Weighted Anderson clusters for the spin-½ Heisenberg chain of linked isosceles triangles

Each cell n ∈ ℤ has spins aₙ, bₙ and cₙ of length ½ (ħ = 1), and

H = Σₙ [aₙ·bₙ + bₙ·cₙ + 0.5 aₙ·cₙ + 2 cₙ·aₙ₊₁].

Bound the ground-state energy per cell, e, by sharing each coupling among its copies in a finite cluster, equally and then optimally.

Gaps come from the printed, rounded bounds.

If the translates of K add up to H, then e is at least K's lowest level. All bounds are verified and rounded outwards. On the consecutive sites a₁, b₁, c₁, a₂ (written a₁…a₂), equal shares give

K = a₁·b₁ + b₁·c₁ + (1/2) a₁·c₁ + 2 c₁·a₂.

For total spin 0, with a₁ + b₁ of length 0 or 1, the matrix is [[−9/4, √3/8], [√3/8, 0]]. The sectors of K begin at −(9 + 2√21)/8 ≈ −2.271 for total spin 0 (2 multiplets), −1.432 for 1 (3) and 1.125 for 2 (1). So e ≥ −2.271.

On a₁…b₂, equal shares give

K = (1/2) (a₁·b₁ + a₂·b₂ + a₁·c₁) + b₁·c₁ + 2 c₁·a₂.

The sectors of K begin at −1.93501 for total spin ½ (5 multiplets), −1.510 for 3/2 (4) and 1.125 for 5/2 (1). So e ≥ −1.936.

The lowest multiplet has ⟨a₁·b₁⟩ = −0.70 and ⟨a₂·b₂⟩ = −0.15. To first order, moving part of a positive coupling to a copy with a higher mean raises the level. Optimizing and rounding gives

K = (1/3) a₁·b₁ + (2/3) a₂·b₂ + b₁·c₁ + 0.5 a₁·c₁ + 2 c₁·a₂.

The sectors of K begin at −1.875 for total spin ½, −1.545 for 3/2 and 1.125 for 5/2. So e ≥ −1.875.

Matrix-product states of bond dimension χ give e ≤ −1.769 (χ = 2), −1.809 (χ = 4), −1.8141 (χ = 8), −1.8149 (χ = 16) and −1.8150 (χ = 32 to 48). For 13 of the 30 clusters tried, picked by their results, the table has the lower bound with equal shares, that level's total spin, and the bound with optimized shares. A gap is the distance to −1.8150 as a fraction of |e| ≈ 1.8150.

cluster | spins | states | equal shares | total spin | gap | optimized | gap | time
a₁…a₂ | 4 | 16 | −2.271 | 0 | 25% | −2.271 | 25% | 0.01 s
c₁…a₃ | 5 | 32 | −1.875 | ½ | 3.3% | −1.875 | 3.3% | 0.01 s
b₁…a₃ | 6 | 64 | −2.045 | 0 | 13% | −1.87501 | 3.3% | 0.02 s
b₁…b₃ | 7 | 128 | −1.851 | ½ | 2.0% | −1.841 | 1.4% | 0.03 s
a₁…b₃ | 8 | 256 | −1.947 | 0 | 7.3% | −1.837 | 1.2% | 0.1 s
b₁…a₄ | 9 | 512 | −1.891 | ½ | 4.2% | −1.833 | 0.99% | 0.1 s
a₁…a₄ | 10 | 1024 | −1.961 | 0 | 8.0% | −1.832 | 0.94% | 0.3 s
b₁…b₄ | 10 | 1024 | −1.865 | 0 | 2.8% | −1.833 | 0.99% | 0.2 s
c₁…c₄ | 10 | 1024 | −1.961 | 0 | 8.0% | −1.832 | 0.94% | 0.3 s
c₁…a₅ | 11 | 2048 | −1.864 | ½ | 2.7% | −1.829 | 0.77% | 0.2 s
a₁…c₄ | 12 | 4096 | −2.002 | 0 | 10% | −1.829 | 0.77% | 1 s
a₁…a₅ | 13 | 8192 | −1.912 | ½ | 5.3% | −1.827 | 0.66% | 2 s
a₁…b₅ | 14 | 16384 | −1.894 | 0 | 4.4% | −1.8231 | 0.45% | 3 s

So −1.8231 ≤ e ≤ −1.8150. The lower bound comes from the row a₁…b₅, by a separate certificate that is not printed. On c₁…a₅ optimizing gains 0.035. With the rest kept equal, reweighting aₙ·bₙ and bₙ·cₙ alone recovers 47% of the unrounded gain; aₙ·cₙ alone, 8%; cₙ·aₙ₊₁ alone, 72% (separate gains need not add up).

On a₁…b₅, the rounded shares below, listed from left to right, prove e ≥ −1.8232. This cluster's −1.8231 in the table above uses the shares before rounding. At the optimum, some state of the lowest level gives all copies of a term one mean. The means are uncertified.

term | copies' means at equal shares | new shares | common mean at the optimum | trial state
aₙ·bₙ | −0.73, −0.12, −0.37, −0.15, −0.42 | 0.01, 0.2, 0.39, 0.32, 0.08 | −0.308 | −0.300
bₙ·cₙ | −0.11, −0.38, −0.20, −0.41 | 0.1, 0.33, 0.38, 0.19 | −0.307 | −0.300
aₙ·cₙ | 0.09, 0.02, 0.05, 0.04 | 0.03, 0.14, 0.2, 0.13 | 0.056 | 0.054
cₙ·aₙ₊₁ | −0.72, −0.59, −0.69, −0.57 | 0.29, 0.73, 0.71, 0.27 | −0.618 | −0.621

Periodic rings have the uncertified energies per cell −1.7750 for 3 cells (above [−1.8231, −1.8150]), −1.8279 for 4 (below) and −1.7998 for 5 (above).

With coupling J on cₙ·aₙ₊₁, the cluster a₁…b₂ has these rounded best shares. The upper bounds use χ ≤ 16.

J | equal-share bound | shares of aₙ·bₙ | e ≥ | e ≤
0.5 | −1.166 | 0.75, 0.25 | −1.071 | −1.027
1 | −1.315 | 0.55, 0.45 | −1.309 | −1.249
3 | −2.661 | 0.25, 0.75 | −2.524 | −2.469
4 | −3.401 | 0.2, 0.8 | −3.215 | −3.165